A two-dimensional exciton with Rashba coupling in both bands

In effective atomic units, H = ½p² + 1.5(σ_xp_y − σ_yp_x) − 0.4(τ_xp_y − τ_yp_x) − 1/r describes the relative motion at zero total momentum, with Pauli matrices σ and τ for the two carriers and no exchange. Enclose E, the lowest level with J_z = L_z + (σ_z + τ_z)/2 = 1, in the 2D continuum.

Bounds are rounded outwards (lower ones down, upper ones up), and each ε up to which W ≥ 0 is proved is rounded down. Gaps and percentages come from the printed numbers.

Without the attraction, H₀ has the lowest band ½p² − √((1.9p_y)² + (1.9p_x)²). Its minimum is at |p| = 1.9, where the energy is E₀ = −1.9²/2 = −1.805.

Absorbing the coupling into a matrix gauge field costs at most (3.61 + 3.61)/2, so the diamagnetic inequality gives E ≥ −2 − 3.61 = −5.61. Giving 0.255p² to the attraction puts its lowest level in this sector, n = 1/2, at −2/0.51. Then the band of H₀ − 0.255p² starts at −1.9²/0.98 = −361/98. Together, E ≥ −7.606. From above, the trial function e^(−λr) with n, m, spin = 1/2, 0, ↑↑ has ⟨H⟩ = 0.5λ² − 2λ, and λ = 2 gives E ≤ −2.

To prove E ≥ ε, show that H − ε has no negative eigenvalue. For a share t of the kinetic energy, write H − ε = [t(p² + λ²)/2 − 1/r] + W. The bracket is diagonal in the Sturmians, which are Coulomb functions with the common exponent λ and ⟨1/r⟩ = 1. Its entries are tλn − 1, with n = radial nodes + |m| + ½, so only the first few are negative. If W ≥ 0, then W ≥ WP(PWP)⁻¹PW for any projector P (Aronszajn), and with P on a few Sturmians that leaves a finite matrix. For one function φ, with w = ⟨s, Wφ⟩ on each Sturmian s, the determinant changes sign, so that one negative eigenvalue is lifted, if ⟨φ, Wφ⟩ + Σw²/(tλn − 1) < 0. Sturmians left out of a table have w = 0.

Take t = 0.41, λ = 3 and ε = −4.96. Then the band of H₀ − 0.205p² starts at −1.9²/1.18 = −361/118. That is at least ε + tλ²/2 = −3.115, so W ≥ 0. For the single Sturmian φ with n, m, spin = 1/2, 0, ↑↑,
  Wφ = [0.885/r + 0.46 + 1.5(σ_xp_y − σ_yp_x) − 0.4(τ_xp_y − τ_yp_x)]φ.
The table has each operator's element between s and φ at λ = 1. By scaling, w is their sum with the weights 0.46/3 ≈ 0.153333, 1.5 and −0.4, plus 0.885 for s = φ.
s (n, m, spin) | overlap | σ_xp_y − σ_yp_x | τ_xp_y − τ_yp_x | w | tλn − 1 | w²/(tλn − 1)
1/2, 0, ↑↑ | 1/2 | 0 | 0 | 0.96167 | −0.385 | −2.4021
3/2, 0, ↑↑ | −1/2 | 0 | 0 | −0.076667 | 0.845 | 0.00696
3/2, 1, ↑↓ | 0 | 0 | √2/2 | −0.28284 | 0.845 | 0.094673
3/2, 1, ↓↑ | 0 | √2/2 | 0 | 1.0607 | 0.845 | 1.3315
The last column and ⟨φ, Wφ⟩ = 0.96167 add up to −0.0073 < 0. That lifts the bracket's only negative entry, so E ≥ −4.96.

A mixture φ = Σ c·s does better, at t = 0.33, λ = 3 and ε = −4.25. Then the band of H₀ − 0.165p² starts at −1.9²/1.34 = −361/134. That covers ε + tλ²/2 = −2.765. With ⟨X⟩ for ⟨s, Xφ⟩ at λ = 3,
  w = ⟨s, Wφ⟩ = 2.01·n·c − 0.25⟨1⟩ + 1.5⟨σ_xp_y − σ_yp_x⟩ − 0.4⟨τ_xp_y − τ_yp_x⟩.
s (n, m, spin) | c | ⟨1⟩ | ⟨σ_xp_y − σ_yp_x⟩ | ⟨τ_xp_y − τ_yp_x⟩ | w | tλn − 1 | w²/(tλn − 1)
1/2, 0, ↑↑ | 20 | 3.3333 | −4.9497 | 2.1213 | 10.994 | −0.505 | −239.34
3/2, 0, ↑↑ | 0 | −3.0000 | 0 | 0 | 0.75000 | 0.485 | 1.16
3/2, 1, ↑↓ | 3 | 1.5000 | −3.4641 | 14.849 | −2.4658 | 0.485 | 12.536
3/2, 1, ↓↑ | −7 | −3.500000 | 14.84924 | −3.464102 | 3.4295 | 0.485 | 24.250
5/2, 0, ↑↑ | −1 | −0.83333 | 4.9497 | −2.1213 | 3.4564 | 1.475 | 8.0995
5/2, 1, ↑↓ | 0 | −0.86603 | 0 | 0 | 0.21651 | 1.475 | 0.0318
5/2, 1, ↓↑ | 0 | 2.0207 | 0 | 0 | −0.50518 | 1.475 | 0.173
5/2, 2, ↓↓ | −2 | −1.6667 | 5.1962 | −12.124 | 3.0106 | 1.475 | 6.1449
7/2, 0, ↑↑ | 0 | 0.50000 | 0 | 0 | −0.12500 | 2.465 | 0.00634
7/2, 1, ↑↓ | 0 | 0 | 1.4142 | −1.7321 | 2.8141 | 2.465 | 3.2126
7/2, 1, ↓↑ | 0 | 0 | −1.7321 | 1.4142 | −3.1638 | 2.465 | 4.0607
7/2, 2, ↓↓ | 0 | 0.74536 | 0 | 0 | −0.18634 | 2.465 | 0.0141
Here Σ cw = 179.0 and the last column sums to −179.7. Their total is negative, so E ≥ −4.25.

Now P takes all Sturmians with n ≤ N. The upper bound is Rayleigh–Ritz's in the same shells, with its own λ, and both are checked in interval arithmetic.
N | functions | λ | t | lower | upper | gap/binding | seconds, given λ
1/2 | 1 | 3 | 0.41 | −4.95 | −2.0 | 1.2 | 0.007
3/2 | 4 | 2.9 | 0.356 | −4.31 | −3.82 | 0.21 | 0.009
5/2 | 8 | 2.9 | 0.346 | −4.216 | −4.150 | 0.028 | 0.009
9/2 | 16 | 2.9 | 0.343 | −4.19538 | −4.1935 | 7.9e-4 | 0.01
13/2 | 24 | 2.9 | 0.343 | −4.194827 | −4.194780 | 2.0e-5 | 0.01
19/2 | 36 | 2.9 | 0.34 | −4.19481262 | −4.19481243 | 8.0e-8 | 0.009
The binding energy obeys 2.38981243 ≤ E₀ − E ≤ 2.38981262, and relative gaps use its lower end. The earlier lower bounds fall short of the best upper one by 59% (diamagnetic inequality), 143% (shared kinetic energy), 32% (one-function projection) and 2.3% (mixture).

Perturbation theory from −2 adds −2.41 (|m| = 1) at second order. Its total, −4.410, is below the best lower bound by 9.0% of the binding energy.

At N = 13/2 and λ = 2.9, a small t leaves more Sturmians with tλn < 1, and a large t makes W ≥ 0 fail sooner:
t | 1/(tλ) | W ≥ 0 is proved up to ε = | lower
0.03 | 11.5 | −1.987 | none found
0.09 | 3.83 | −2.362 | −4.19522
0.2 | 1.72 | −3.098 | −4.194897
0.343 | 1.01 | −4.190 | −4.194827
0.67 | 0.515 | −8.288 | −8.29

The best Ritz function's moments (uncertified), with the first trial's in brackets, are ⟨1/r⟩ ≈ 4.19 (4.00), ⟨r⟩ ≈ 0.465 (0.500), ⟨σ_xp_y − σ_yp_x⟩ ≈ −2.36 (0), ⟨τ_xp_y − τ_yp_x⟩ ≈ 1.66 (0), ⟨σ_z⟩ ≈ 0.392 (1.00) and ⟨σ·τ⟩ ≈ −0.177 (1.00). The weights of abs(m) = 0, 1 and 2 are 0.6265, 0.3238 and 0.0497.

Varying a factor on the coupling:
factor | E₀ | binding at least | at most
0.3 | −0.1625 | 2.0505 | 2.0506
0.7 | −0.8845 | 2.2227 | 2.2230
1 | −1.805 | 2.3898 | 2.3899
1.4 | −3.538 | 2.6395 | 2.6396

The sector's lowest level of H + g(σ_xp_y − σ_yp_x) is concave in g, and its slope is the mean ⟨σ_xp_y − σ_yp_x⟩. So the chords between lower bounds at ±g and E ≤ −4.19481243 enclose that mean.
g | lower at g | lower at −g | mean ≥ | ≤
0.4 | −5.22119507 | −3.33934170 | −2.57 | −2.13
0.04 | −4.28997709 | −4.10134773 | −2.380 | −2.336
0.005 | −4.20661550 | −4.18303630 | −2.3607 | −2.3552